Moments of a positive wave function for a quadratic-plus-sextic potential on the line

(a) A particle on the line has H = −d²/dx² + V with V = x⁶ − x² (ħ²/2m = 1). E₀ is its lowest energy. Enclose E₀ by the method of Handy and Bessis, with no trial state.
(b) As in (a), with V = 4x⁶ − x².

Bounds are rounded outwards (lower ones down, upper ones up). Gaps and percentages come from the rounded numbers as printed.

(a) The ground state has no node, so work among even states. By symmetry all formulas are written for x > 0.

The lowest eigenfunction ψ is positive, so μₙ = (x²ⁿ e^(−x⁴/4), ψ) are moments of a positive measure; set μ₀ = 1. Moving H onto the test function gives Eμₙ = (H(x²ⁿ e^(−x⁴/4)), ψ), which fixes each next moment.

Eμ₀ = 2μ₁ gives μ₁ = E/2. Now μ₁ ≥ 0, that is E ≥ 0.

Eμ₁ = 6μ₂ − 2μ₀ gives μ₂ = (E² + 4)/12. By Cauchy–Schwarz, μ₀μ₂ − μ₁² ≥ 0, that is 2 − E² ≥ 0. Its real zeros are near −1.41 and 1.4142. It is negative for E ≥ 1.42, so E₀ < 1.42.

Eμ₂ = 10μ₃ − 12μ₁ gives μ₃ = (E³ + 76E)/120. By Cauchy–Schwarz, μ₁μ₃ − μ₂² ≥ 0, that is −E⁴ + 94E² − 40 ≥ 0. Its real zeros are near −9.67, −0.654, 0.6538 and 9.67. It is negative on [0, 0.65], so E₀ > 0.65.

Eμ₃ = 14μ₄ − 30μ₂ gives μ₄ = (E⁴ + 376E² + 1200)/1680. By Cauchy–Schwarz, μ₂μ₄ − μ₃² ≥ 0, that is −E⁶ + 418E⁴ − 13456E² + 12000 ≥ 0. Its real zeros are near −19.6, −5.84, −0.958, 0.9581, 5.84 and 19.6. It is negative on [0.96, 1.42], so E₀ < 0.96.

So 0.65 ≤ E₀ ≤ 0.96, a gap of 26% of the zero-point energy (1.20). Numerically (uncertified) E₀ ≈ 0.817. On the same scale the lower bounds 0.00 and 0.65 miss it by 68% and 14%, and the upper bounds 1.42 and 0.96 by 50% and 12%.

(b) The lowest eigenfunction ψ is positive, so μₙ = (x²ⁿ e^(−x⁴/2), ψ) are moments of a positive measure; set μ₀ = 1. Moving H onto the test function gives Eμₙ = (H(x²ⁿ e^(−x⁴/2)), ψ), which fixes each next moment.

Eμ₀ = 5μ₁ gives μ₁ = E/5. Now μ₁ ≥ 0, that is E ≥ 0.

Eμ₁ = 13μ₂ − 2μ₀ gives μ₂ = (E² + 10)/65. By Cauchy–Schwarz, μ₀μ₂ − μ₁² ≥ 0, that is 25 − 4E² ≥ 0. Its real zeros are near −2.50 and 2.500. It is negative for E ≥ 2.6, so E₀ < 2.6.

Eμ₂ = 21μ₃ − 12μ₁ gives μ₃ = (E³ + 166E)/1365. By Cauchy–Schwarz, μ₁μ₃ − μ₂² ≥ 0, that is −4E⁴ + 869E² − 1050 ≥ 0. Its real zeros are near −14.7, −1.10, 1.1023 and 14.7. It is negative on [0, 1.1], so E₀ > 1.1.

Eμ₃ = 29μ₄ − 30μ₂ gives μ₄ = (E⁴ + 796E² + 6300)/39585. By Cauchy–Schwarz, μ₂μ₄ − μ₃² ≥ 0, that is −4E⁶ + 3649E⁴ − 249832E² + 661500 ≥ 0. Its real zeros are near −28.9, −8.46, −1.66, 1.6609, 8.46 and 28.9. It is negative on [1.67, 2.6], so E₀ < 1.67.

So 1.10 ≤ E₀ ≤ 1.67, a gap of 36% of the zero-point energy (1.59). Numerically (uncertified) E₀ ≈ 1.394. On the same scale the lower bounds 0.00 and 1.10 miss it by 88% and 18%, and the upper bounds 2.60 and 1.67 by 76% and 17%.